Delsarte–Yudin bounds for 30 particles on the sphere S⁹ with the Coulomb repulsion 1/r

N = 30 classical particles lie on the unit sphere in ℝ¹⁰, and r is the chord between two. The energy E sums 1/r over all 435 pairs, and E₀ is its minimum.

Bounds are rounded outwards (lower ones down, upper ones up). Gaps come from the printed bounds, and shares of the gap are rounded so that they add up.

With t = x·y = 1 − r²/2, a pair has f(t) = 1/(2 − 2t)^(1/2). The zonal polynomials of S⁹ are P₁ = t, P₂ = (10t² − 1)/9, P₃ = (4t³ − t)/3, P₄ = (56t⁴ − 24t² + 1)/33, … By the addition theorem, each structure factor S_k = 1 + (1/15) Σ_pairs P_k(t) is a sum of squares. For h = Σ c_k P_k,
E = 450 c₀ − 15 h(1) + Σ_pairs (f − h) + 15 Σ_(k≥1) c_k S_k,
so E₀ ≥ 450 c₀ − 15 h(1) if h ≤ f and c₁, c₂, … ≥ 0.

Where should h touch f? The uniform moments are ⟨t^j⟩ = 0, 1/10, 0, 1/40, … If S₁ to S_m vanished, a particle's 29 partners would have Σ t^j = 30⟨t^j⟩ − 1 = −1, 2, −1, −1/4, … up to j = m. Rule m, the Gauss or Radau quadrature for these sums, puts w partners at each root t of a polynomial. As f's derivatives are nonnegative, its Hermite interpolant there is an h ≤ f. Each has c_k ≥ 0, and proves E₀ ≥ 15 Σ w f. The last column is the rule's own 1 + Σ w P_(m+1)(t), which no real configuration can make negative. All entries are calculated from the unrounded t and w.
m | polynomial | t (w) | f(t) | lower bound | S_(m+1)
1 | 29t + 1 | −1/29 (29) | 0.6952 | 302.42 | −2.2
2 | (t + 1)(28t − 1) | −1 (1.97), 1/28 (27.03) | 0.5000, 0.7201 | 306.74 | −1.3
3 | 19t² + 9t − 1 | −0.567 (5.6), 0.093 (23.4) | 0.5649, 0.7424 | 308.045 | 1.4
At m = 4, the rule has a root outside (−1, 1). Rule 3 has S₅ = 1.5, S₆ = 0.71, S₇ = 0.84, S₈ = 1.1, S₉ = 1.0, and nothing negative up to k = 16, so by duality those degrees add nothing.

For an explicit h of degree 3, round the nodes to −0.6, −0.6, 0.1, 0.1 (doubled where h is tangent). Calculated unrounded and shown to 5 decimals, f's divided differences are
order 0: 0.55902, 0.55902, 0.74536, 0.74536
order 1: 0.17469, 0.2662, 0.41409
order 2: 0.13072, 0.21127
order 3: 0.11507
h = 0.55902 + 0.17469(t + 0.6) + 0.13072(t + 0.6)² + 0.11507(t + 0.6)²(t − 0.1)
= 0.70675 + 0.35918t + 0.2573t² + 0.11507t³
= 0.73248 + 0.38794 P₁ + 0.23157 P₂ + 0.0863 P₃.
Here f − h = (t + 0.6)²(t − 0.1)² f⁽⁴⁾(ξ)/24 ≥ 0, h(1) = 1.43829 and E₀ ≥ 308.04.

The best of 1000 numerical descents has, numerically, 5 kinds of site (12 + 8 + 4 + 4 + 2), with t from −0.805 to 0.311. Its verified energy gives 308.045 ≤ E₀ ≤ 308.380. Random positions average 322.32, so the correlation energy (the amount that the upper bound saves) is 13.94. Relative to the correlation energy, the gap is 43% at degree 1, 12% at 2 and 2.4% at 3.

Of the remaining gap of 0.335, Σ (f − h) supplies 72.1% (all shares are uncertified, and from unrounded values). Here the trial's pairs are assigned to the relaxed optimum's nearest shell in t:
r | partners, relaxed | partners, trial | share of gap
1.347 | 23.4 | 24.6 | 61.8%
1.770 | 5.60 | 4.4 | 10.3%
The S_k supply 27.9%. Forbidding P_k at degree 3 adds the last column to the relative gap. A 0 means zero within the solvers' tolerance.
k | c_k | relaxed S_k | trial S_k | share of gap | loss
1 | 0.388 | 0 | 1.4×10⁻⁸ | under 0.1% | 435%
2 | 0.232 | 0 | 0.0048 | 5.0% | 40%
3 | 0.0884 | 0 | 0.058 | 22.9% | 9.3%

No slack term can exceed the gap, so a ground state has every r ≥ 0.64 (by interval bounds on the last f − h; the trial's least is 1.174) and S₁ ≤ 0.335/(15c₁) ≤ 0.058, or |Σx| ≤ 1.4.